A rotor, row by row in Fourier space

(a) A particle on a ring has H = (p − 1/2)² + V on 2π-periodic functions, with p = −i d/dθ and V = −10 cos θ − (1/2) cos 2θ. Enclose its lowest energy E₀.
(b) As in (a), with V = −10 cos θ − cos 2θ.
(c) As in (a), with V = −10 cos θ − 2 cos 2θ.

Bounds are rounded outwards (lower ones down, upper ones up). Gaps and percentages come from the rounded numbers as printed.

(a) On e^(inθ), H has the diagonal dₙ = (n − 1/2)², with −5 at distance 1 and −1/4 at distance 2. For weights wₙ > 0, 2|ab| ≤ ta² + b²/t with t = wₘ/wₙ on each link shows that H ≥ E if (dₙ − E)wₙ ≥ Σ|Hₙₘ|wₘ, summed over m ≠ n, in every row. Start from w = 1 and raise the weights to the least integers that work.

For E = −17/2 the weights are 2, 4, 6, 6, 4, 2 at n = −2, …, 3, and by symmetry half the rows suffice:
  n = 1: (35/4)·6 = 105/2 ≥ 5(6 + 4) + (1/4)(4 + 2) = 103/2
  n = 2: (43/4)·4 = 43 ≥ 5(6 + 2) + (1/4)(6 + 1) = 167/4
  n = 3: (59/4)·2 = 59/2 ≥ 5(4 + 1) + (1/4)(6 + 1) = 107/4
Further out w = 1, the left side is at least 83/4 and the right at most 65/4. So E₀ ≥ −17/2 = −8.5.

For E = −41/5 the weights are 2, 6, 14, 22, 22, 14, 6, 2 at n = −3, …, 4, and by symmetry half the rows suffice:
  n = 1: (169/20)·22 = 1859/10 ≥ 5(22 + 14) + (1/4)(14 + 6) = 185
  n = 2: (209/20)·14 = 1463/10 ≥ 5(22 + 6) + (1/4)(22 + 2) = 146
  n = 3: (289/20)·6 = 867/10 ≥ 5(14 + 2) + (1/4)(22 + 1) = 343/4
  n = 4: (409/20)·2 = 409/10 ≥ 5(6 + 1) + (1/4)(14 + 1) = 155/4
Further out w = 1, the left side is at least 569/20 and the right at most 67/4. So E₀ ≥ −41/5 = −8.2.

The amplitudes 1, 3, 7, 11, 11, 7, 3, 1 from n = −3 give E₀ ≤ [49/4 + 225/4 + 441/4 + 121/4 + 121/4 + 441/4 + 225/4 + 49/4 − 10(3 + 21 + 77 + 121 + 77 + 21 + 3) − (1/2)(7 + 33 + 77 + 77 + 33 + 7)]/(1 + 9 + 49 + 121 + 121 + 49 + 9 + 1) = −2929/360 < −8.136.

So −8.200 ≤ E₀ ≤ −8.136, a gap of 2.7% of the zero-point energy (2.35). Numerically (uncertified) E₀ ≈ −8.1452. On the same scale the lower bounds −8.500 and −8.200 miss it by 15% and 2.3%, and the upper by 0.39%.

(b) On e^(inθ), H has the diagonal dₙ = (n − 1/2)², with −5 at distance 1 and −1/2 at distance 2.

For E = −9 the weights are 2, 4, 6, 6, 4, 2 at n = −2, …, 3, and by symmetry half the rows suffice:
  n = 1: (37/4)·6 = 111/2 ≥ 5(6 + 4) + (1/2)(4 + 2) = 53
  n = 2: (45/4)·4 = 45 ≥ 5(6 + 2) + (1/2)(6 + 1) = 87/2
  n = 3: (61/4)·2 = 61/2 ≥ 5(4 + 1) + (1/2)(6 + 1) = 57/2
Further out w = 1, the left side is at least 85/4 and the right at most 35/2. So E₀ ≥ −9.

For E = −137/16 the weights are 2, 5, 14, 31, 47, 47, 31, 14, 5, 2 at n = −4, …, 5, and by symmetry half the rows suffice:
  n = 1: (141/16)·47 = 6627/16 ≥ 5(47 + 31) + (1/2)(31 + 14) = 825/2
  n = 2: (173/16)·31 = 5363/16 ≥ 5(47 + 14) + (1/2)(47 + 5) = 331
  n = 3: (237/16)·14 = 1659/8 ≥ 5(31 + 5) + (1/2)(47 + 2) = 409/2
  n = 4: (333/16)·5 = 1665/16 ≥ 5(14 + 2) + (1/2)(31 + 1) = 96
  n = 5: (461/16)·2 = 461/8 ≥ 5(5 + 1) + (1/2)(14 + 1) = 75/2
Further out w = 1, the left side is at least 621/16 and the right at most 18. So E₀ ≥ −137/16 > −8.563.

The amplitudes 1, 3, 7, 10, 10, 7, 3, 1 from n = −3 give E₀ ≤ [49/4 + 225/4 + 441/4 + 25 + 25 + 441/4 + 225/4 + 49/4 − 10(3 + 21 + 70 + 100 + 70 + 21 + 3) − (7 + 30 + 70 + 70 + 30 + 7)]/(1 + 9 + 49 + 100 + 100 + 49 + 9 + 1) = −1791/212 < −8.448.

So −8.563 ≤ E₀ ≤ −8.448, a gap of 4.5% of the zero-point energy (2.53). Numerically (uncertified) E₀ ≈ −8.4718. On the same scale the lower bounds −9.000 and −8.563 miss it by 21% and 3.6%, and the upper by 0.94%.

(c) On e^(inθ), H has the diagonal dₙ = (n − 1/2)², with −5 at distance 1 and −1 at distance 2.

For E = −19/2 the weights are 2, 4, 7, 10, 10, 7, 4, 2 at n = −3, …, 4, and by symmetry half the rows suffice:
  n = 1: (39/4)·10 = 195/2 ≥ 5(10 + 7) + (7 + 4) = 96
  n = 2: (47/4)·7 = 329/4 ≥ 5(10 + 4) + (10 + 2) = 82
  n = 3: (63/4)·4 = 63 ≥ 5(7 + 2) + (10 + 1) = 56
  n = 4: (87/4)·2 = 87/2 ≥ 5(4 + 1) + (7 + 1) = 33
Further out w = 1, the left side is at least 119/4 and the right at most 20. So E₀ ≥ −19/2 = −9.5.

For E = −37/4 the weights are 2, 4, 9, 18, 26, 26, 18, 9, 4, 2 at n = −4, …, 5, and by symmetry half the rows suffice:
  n = 1: (19/2)·26 = 247 ≥ 5(26 + 18) + (18 + 9) = 247
  n = 2: (23/2)·18 = 207 ≥ 5(26 + 9) + (26 + 4) = 205
  n = 3: (31/2)·9 = 279/2 ≥ 5(18 + 4) + (26 + 2) = 138
  n = 4: (43/2)·4 = 86 ≥ 5(9 + 2) + (18 + 1) = 74
  n = 5: (59/2)·2 = 59 ≥ 5(4 + 1) + (9 + 1) = 35
Further out w = 1, the left side is at least 79/2 and the right at most 20. So E₀ ≥ −37/4 = −9.25.

The amplitudes 1, 3, 6, 9, 9, 6, 3, 1 from n = −3 give E₀ ≤ [49/4 + 225/4 + 81 + 81/4 + 81/4 + 81 + 225/4 + 49/4 − 10(3 + 18 + 54 + 81 + 54 + 18 + 3) − 2(6 + 27 + 54 + 54 + 27 + 6)]/(1 + 9 + 36 + 81 + 81 + 36 + 9 + 1) = −4637/508 < −9.127.

So −9.250 ≤ E₀ ≤ −9.127, a gap of 4.3% of the zero-point energy (2.85). Numerically (uncertified) E₀ ≈ −9.1492. On the same scale the lower bounds −9.500 and −9.250 miss it by 12% and 3.5%, and the upper by 0.78%.